A sum of squares for a cluster–Ising model on a star with three arms

Each site has a spin ½ with Pauli matrices X, Y, Z, and a string is a product of these. Enclose the lowest eigenvalue E₀ of
  (a) H = −X₁Z₂Z₃Z₄ − Z₁X₂ − Z₁X₃ − Z₁X₄ − Y₁Y₂ − Y₁Y₃ − Y₁Y₄
  (b) H = −4X₁Z₂Z₃Z₄ − 2Z₁X₂ − 2Z₁X₃ − 2Z₁X₄ + 3Y₁Y₂ + 3Y₁Y₃ + 3Y₁Y₄
  (c) H = −3X₁Z₂Z₃Z₄ − 2Z₁X₂ − 2Z₁X₃ − 2Z₁X₄ − 3X₁X₂ − 3X₁X₃ − 3X₁X₄

Bounds are rounded outwards (lower ones down, upper ones up). Percentages come from the rounded numbers as printed.

(a) Giving each term its own lowest eigenvalue, E₀ ≥ −7. The aim is to write the energy as a constant plus squares A†A, whose means cannot be negative. H is unchanged by the site permutations (2 3 4) and (2 3). Average the ground state over the group that these generate, and write ≃ between operators that then have equal means. Then H ≃ −X₁Z₂Z₃Z₄ − 3Z₁X₂ − 3Y₁Y₂. In A†A, two strings with real coefficients leave a cross term only if they commute, and a relative factor i reverses that. Take
  A₁ = 5X₁ + 10Z₄ + 6iY₁X₄ − 6iZ₁Y₄ − 2X₁Z₂Z₃ − 3X₁Z₂Z₄ − 4X₁Z₃Z₄ + 2Z₂Z₃Z₄
    A₁†A₁ = 230 + 164X₁Z₄ − 180Z₁X₄ − 180Y₁Y₄ + 44Z₂Z₃ − 14Z₂Z₄ − 28Z₃Z₄ − 20X₁Z₂Z₃Z₄ − 76X₁Z₂ − 92X₁Z₃ ≃ 230 − 4X₁Z₂ − 180Z₁X₂ − 180Y₁Y₂ + 2Z₂Z₃ − 20X₁Z₂Z₃Z₄
Let W = A₁†A₁, and compare it with the energy term by term:
operator | coefficient in W | in 60H
X₁Z₂Z₃Z₄ | −20 | −60
Z₁X₂ | −180 | −180
Y₁Y₂ | −180 | −180
X₁Z₂ | −4 | 0
Z₂Z₃ | 2 | 0
1 | 230 | 0
So 60H ≃ W − 230 − 40X₁Z₂Z₃Z₄ + 4X₁Z₂ − 2Z₂Z₃. As ⟨W⟩ ≥ 0 and no string's mean exceeds 1 in size, E₀ ≥ (−230 − 40 − 4 − 2)/60 = −23/5 = −4.6.

For an upper bound, start from the state with Z₁X₂ = Z₁X₃ = Z₁X₄ = X₁Z₂Z₃Z₄ = 1. With c = cos θ and s = sin θ, U = exp(iθG/2) has U†PU = cP + i·sPG if P anticommutes with G. Apply U in turn for
  G = X₁X₂Y₃, c₁ = 15/17, s₁ = 8/17
  G = X₁X₂Y₄, c₂ = 12/13, s₂ = 5/13
Only products of the fixed strings have nonzero means in the starting state, so ⟨X₁Z₂Z₃Z₄⟩ = 1, ⟨Z₁X₂⟩ = c₁c₂ = 180/221, ⟨Z₁X₃⟩ = c₂ = 12/13, ⟨Z₁X₄⟩ = c₁ = 15/17, ⟨Y₁Y₂⟩ = 0, ⟨Y₁Y₃⟩ = s₁c₂ = 96/221, ⟨Y₁Y₄⟩ = c₁s₂ = 75/221. This gives ⟨H⟩ = −1 − 180/221 − 12/13 − 15/17 − 96/221 − 75/221 = −971/221 ≤ −4.3936.

Hence −4.6 ≤ E₀ ≤ −4.3936, a gap of 4.7% of the trial energy's depth below the spectrum's mean (at 0). Numerically (uncertified) E₀ ≈ −4.4641, so the lower bound has 66% of the slack.

(b) Term by term, E₀ ≥ −19. Average as before. Then H ≃ −4X₁Z₂Z₃Z₄ − 6Z₁X₂ + 9Y₁Y₂. Take
  A₁ = 3 + 6Y₁Y₃ − Y₁Y₄ − 3iX₁Y₃X₄ + 2Y₂Y₃
    A₁†A₁ = 59 + 36Y₁Y₃ − 6Y₁Y₄ + 12Y₂Y₃ − 12Y₃Y₄ − 36Z₁X₄ + 24Y₁Y₂ − 4Y₁Y₂Y₃Y₄ ≃ 59 + 54Y₁Y₂ − 36Z₁X₂ − 4Y₁Y₂Y₃Y₄
Let W = A₁†A₁:
operator | in W | in 6H
X₁Z₂Z₃Z₄ | 0 | −24
Z₁X₂ | −36 | −36
Y₁Y₂ | 54 | 54
Y₁Y₂Y₃Y₄ | −4 | 0
1 | 59 | 0
So 6H ≃ W − 59 − 24X₁Z₂Z₃Z₄ + 4Y₁Y₂Y₃Y₄. Thus E₀ ≥ (−59 − 24 − 4)/6 = −29/2 = −14.5.

For an upper bound, start from the state with Y₁Y₂ = Y₁Y₃ = Y₁Y₄ = −1, X₁Z₂Z₃Z₄ = 1. Apply U in turn for
  G = X₁Y₂X₄, c₁ = 24/25, s₁ = 7/25
  G = X₁X₃Y₄, c₂ = 12/13, s₂ = 5/13
  G = X₁X₂Y₃, c₃ = 12/13, s₃ = 5/13
Then ⟨X₁Z₂Z₃Z₄⟩ = 1, ⟨Z₁X₂⟩ = s₁s₂c₃ + c₁s₃ = 396/845, ⟨Z₁X₃⟩ = s₂ = 5/13, ⟨Z₁X₄⟩ = s₁c₃ + c₁s₂s₃ = 1692/4225, ⟨Y₁Y₂⟩ = −c₁c₂ = −288/325, ⟨Y₁Y₃⟩ = −c₁c₃ + s₁s₂s₃ = −3569/4225, ⟨Y₁Y₄⟩ = −c₂c₃ = −144/169. This gives ⟨H⟩ = −4 − 2·(396/845) − 2·(5/13) − 2·(1692/4225) + 3·(−288/325) + 3·(−3569/4225) + 3·(−144/169) ≤ −14.2563.

Hence −14.5 ≤ E₀ ≤ −14.2563, a gap of 1.7% of the trial energy's depth below the spectrum's mean (at 0). Numerically E₀ ≈ −14.2915, so the lower bound has 86% of the slack.

(c) Term by term, E₀ ≥ −18. Average as before. Then H ≃ −3X₁Z₂Z₃Z₄ − 6Z₁X₂ − 9X₁X₂. Take
  A₁ = 4X₁X₄ + 2iY₁ + iZ₂Z₃Y₄ − 3X₂X₄
    A₁†A₁ = 30 − 16Z₁X₄ − 8X₁Z₂Z₃Z₄ − 24X₁X₂ + 4Y₁Z₂Z₃Y₄ ≃ 30 − 16Z₁X₂ − 8X₁Z₂Z₃Z₄ − 24X₁X₂ + 4Y₁Y₂Z₃Z₄
Let W = 3A₁†A₁:
operator | in W | in 8H
X₁Z₂Z₃Z₄ | 3·(−8) = −24 | −24
Z₁X₂ | 3·(−16) = −48 | −48
X₁X₂ | 3·(−24) = −72 | −72
Y₁Y₂Z₃Z₄ | 3·4 = 12 | 0
1 | 3·30 = 90 | 0
So 8H ≃ W − 90 − 12Y₁Y₂Z₃Z₄. Thus E₀ ≥ (−90 − 12)/8 = −51/4 = −12.75.

For an upper bound, start from the state with Z₁X₂ = Z₁X₃ = Z₁X₄ = X₁Z₂Z₃Z₄ = 1. Apply U for
  G = Y₁, c₁ = 21/29, s₁ = −20/29
Then ⟨X₁Z₂Z₃Z₄⟩ = ⟨Z₁X₂⟩ = ⟨Z₁X₃⟩ = ⟨Z₁X₄⟩ = c₁ = 21/29, ⟨X₁X₂⟩ = ⟨X₁X₃⟩ = ⟨X₁X₄⟩ = −s₁ = 20/29. This gives ⟨H⟩ = −3·(21/29) − 2·(21/29) − 2·(21/29) − 2·(21/29) − 3·(20/29) − 3·(20/29) − 3·(20/29) = −369/29 ≤ −12.7241.

Hence −12.75 ≤ E₀ ≤ −12.7241, a gap of 0.20% of the trial energy's depth below the spectrum's mean (at 0). Numerically E₀ ≈ −12.7279, so the lower bound has 85% of the slack.